Error bounds on the spatial extent of benzonitrile

Benzonitrile, C₇H₅N, is the planar ring C(CN)–CH–CH–CH–CH–CH, numbered 1 to 6 in that order, with C7–N8 on C1. The ring atoms lie on a circle in the yz plane, with z pointing from its centre to C1 and numbers increasing from +z towards +y, and outside bonds are radial. Its bonds, and their symmetric copies, are C1–C2 = 1.41, C2–C3 = 1.40, C3–C4 = 1.40, C1–C7 = 1.44, C7–N8 = 1.16 and C–H = 1.09 Å. Ĥ is the Coulomb Hamiltonian of 8 π electrons (46 more are frozen) in 8 orbitals: π₁² π₂² π₃² π₄² of Hartree–Fock (RHF) in cc-pVDZ, and the 4 virtual π combinations closest to the STO-3G space. Its rounded integrals define a finite-basis problem, not the continuum one. Energies are in mEh, with totals counted from E(RHF) = −322.461 Eh. The Fock levels are π₁ −548 (24% on C1), π₂ −478 (34% on N8), π₃ −362, π₄ −355 (29% on C1), π₅ 165 (26% on C4), π₆ 212, π₇ 349 (31% on C7) and π₈ 465 (23% on C1). Percentages are uncertified weights of orbitals on atoms and, below, of vectors in excitations i → a of the RHF determinant (only the largest are listed).

ψ is the lowest of 924 ¹A₁ states (in C₂v), and A is the spatial extent, Σr² over the 8 active electrons, about the centre of nuclear charge (in a₀²). Operators are projected on these states. Atomic orbitals are the valence STO-3G functions, projected on the active orbitals and Löwdin-orthogonalized. Enclose ⟨A⟩ in ψ from the means E, a and standard deviations σ, Δ of Ĥ, A in trial states φ: configuration interaction truncated by excitation rank. A sharp floor under the second level may be used. Bounds are rounded outwards. Widths are taken from the printed bounds; other table entries, intermediate steps and diagnostics use unrounded values.

As an exception, ratios quoted in the text come from the printed numbers. Bounds on sin θ and the margin after ± are rounded up, and the worst-case cos θ down.

The one-electron matrix of A has the rounded eigenvalues 4.3, 8.3, 8.7, 16.3, 16.6, 18.1, 20.3, 39.1. Filling the unrounded ones from either end with 4 pairs gives A₋ = 75 ≤ A ≤ A₊ = 189. Shell by shell, RHF gives 2×13.614 (π₁) + 2×24.833 (π₂) + 2×13.215 (π₃) + 2×16.712 (π₄) ≈ 136.75. The determinant's Δ² = 2×6.33² (π₂ → π₅) + 2×6.03² (π₄ → π₇) + 2×5.49² (π₂ → π₇) + 2×3.89² (π₃ → π₆) + 2×3.11² (π₄ → π₈) + 2×2.71² (π₂ → π₈) + … ≈ 17.2², and its σ² = 274² is 9.5% π₃ π₄ → π₅ π₆, 8.6% π₃² → π₆² and 6.6% π₁ π₄ → π₅ π₈. The second ¹A₁ level (20% π₂ → π₅), rounded down, is β = 257. A verified Cholesky factorization of Ĥ − β plus a rank-one term proves that only ψ lies below it (this step needs the whole matrix, and is not timed below).

Write ψ = φ cos θ + χ sin θ, with χ ⊥ φ. Any admixture of levels above β adds to the spread of φ's energy, so (Temple, Eckart) tan θ ≤ σ/(β − E), which for CISD is 103.6/(257 + 85.3): at worst, sin θ = 0.290 and cos θ = 0.9570. If B ⪰ 0 has mean b in φ, Cauchy–Schwarz gives ⟨B⟩ ≥ ⟨ψ|B|φ⟩²/b ≥ (b cos θ − Δ sin θ)²/b for a positive bracket (Weinhold). Here a = 136.2 and Δ = 14.50. For B = A − 75 the bracket is 61.2×0.9570 − 14.50×0.290 = 54.4, so ⟨A⟩ ≥ 75 + 54.4²/61.2 ≈ 123. For B = 189 − A the bracket is 52.8×0.9570 − 14.50×0.290 = 46.3, so ⟨A⟩ ≤ 189 − 46.3²/52.8 ≈ 149. Without Δ, the bound a ± (A₊ − A₋) sin θ = 136.2 ± 33.1 is 2.5 times as wide.

The same steps for each trial state, with the milliseconds taken to find it, give:
φ | dimension | ms | E | σ | a | Δ | sin θ ≤ | lower | upper
RHF | 1 | <0.1 | 0.0 | 274 | 136.7 | 17.2 | 0.730 | 89 | 179
CISD | 87 | 1 | −85.3 | 104 | 136.2 | 14.5 | 0.290 | 123 | 149
CISDT | 299 | 7 | −86.4 | 98.5 | 136.2 | 14.4 | 0.276 | 124 | 148
CISDTQ | 625 | 37 | −92.8 | 22.6 | 136.1 | 14.0 | 0.0646 | 134.0 | 138.2
CISDTQ5 | 837 | 81 | −92.8 | 19.6 | 136.1 | 14.0 | 0.0561 | 134.3 | 137.9
CISDTQ56 | 913 | 120 | −93.0 | 2.01 | 136.11 | 14.0 | 0.00574 | 135.94 | 136.27

The RHF value, 136.748, is first excluded by CISDTQ56, and that proves that correlation in this space lowers ⟨A⟩ by 0.47 to 0.81 a₀². The width at CISDTQ56 is 51% of 0.641, the distance from RHF's 136.748 to the uncertified true 136.107.

Diagonalization (uncertified) gives E₀ = −92.99 and ⟨A⟩ = 136.107, and locates the slack. For some of the trial states, the table compares the bound on sin θ that an exact E₀ would allow with the true value, and then shows what the error χ is made of and how much it changes ⟨A⟩:
φ | E − E₀ | Eckart's √((E − E₀)/(β − E₀)) | true sin θ | χ | unsigned cosine of χ and (A − a)φ | linear term, sin 2θ ⟨χ, Aφ⟩ | ⟨A⟩ − a
CISD | 7.6 | 0.15 | 0.082 | 68% quadruples | 0.034 | −0.080 | −0.11
CISDT | 6.6 | 0.14 | 0.073 | 85% quadruples | 0.033 | −0.069 | −0.093
CISDTQ | 0.22 | 0.026 | 0.010 | 64% 6-fold excitations | 0.015 | −0.0043 | −0.0051
CISDTQ5 | 0.16 | 0.022 | 0.0084 | 95% 6-fold excitations | 0.013 | −0.0030 | −0.0035
CISDTQ56 | 0.0012 | 0.0019 | 0.00059 | 82% 8-fold excitations | 0.0017 | −2.9×10⁻⁵ | −3.2×10⁻⁵

At CISDT, the bound on sin θ is 3.8 times the truth: it allows for an error only 350 above E₀, while the root-mean-square excitation is 1350. For CISDT, (A − a)φ is 88% singles and χ mainly quadruples, and taking the two as parallel overstates the linear term 30-fold.

With CISDTQ56's sin θ ≤ 0.00574, other observables are bounded too:
observable | range | RHF | a | Δ | lower | upper
C5–C6 π bond order, ½(u†v + v†u) summed over spin, for their atomic p_x orbitals u and v, averaged over its C₂v images | [−1, 1] | 0.6737 | 0.6354 | 0.303 | 0.6318 | 0.6389
number of promoted electrons, the total occupation of the orbitals that RHF leaves empty | [0, 8] | 0 | 0.250 | 0.691 | 0.241 | 0.258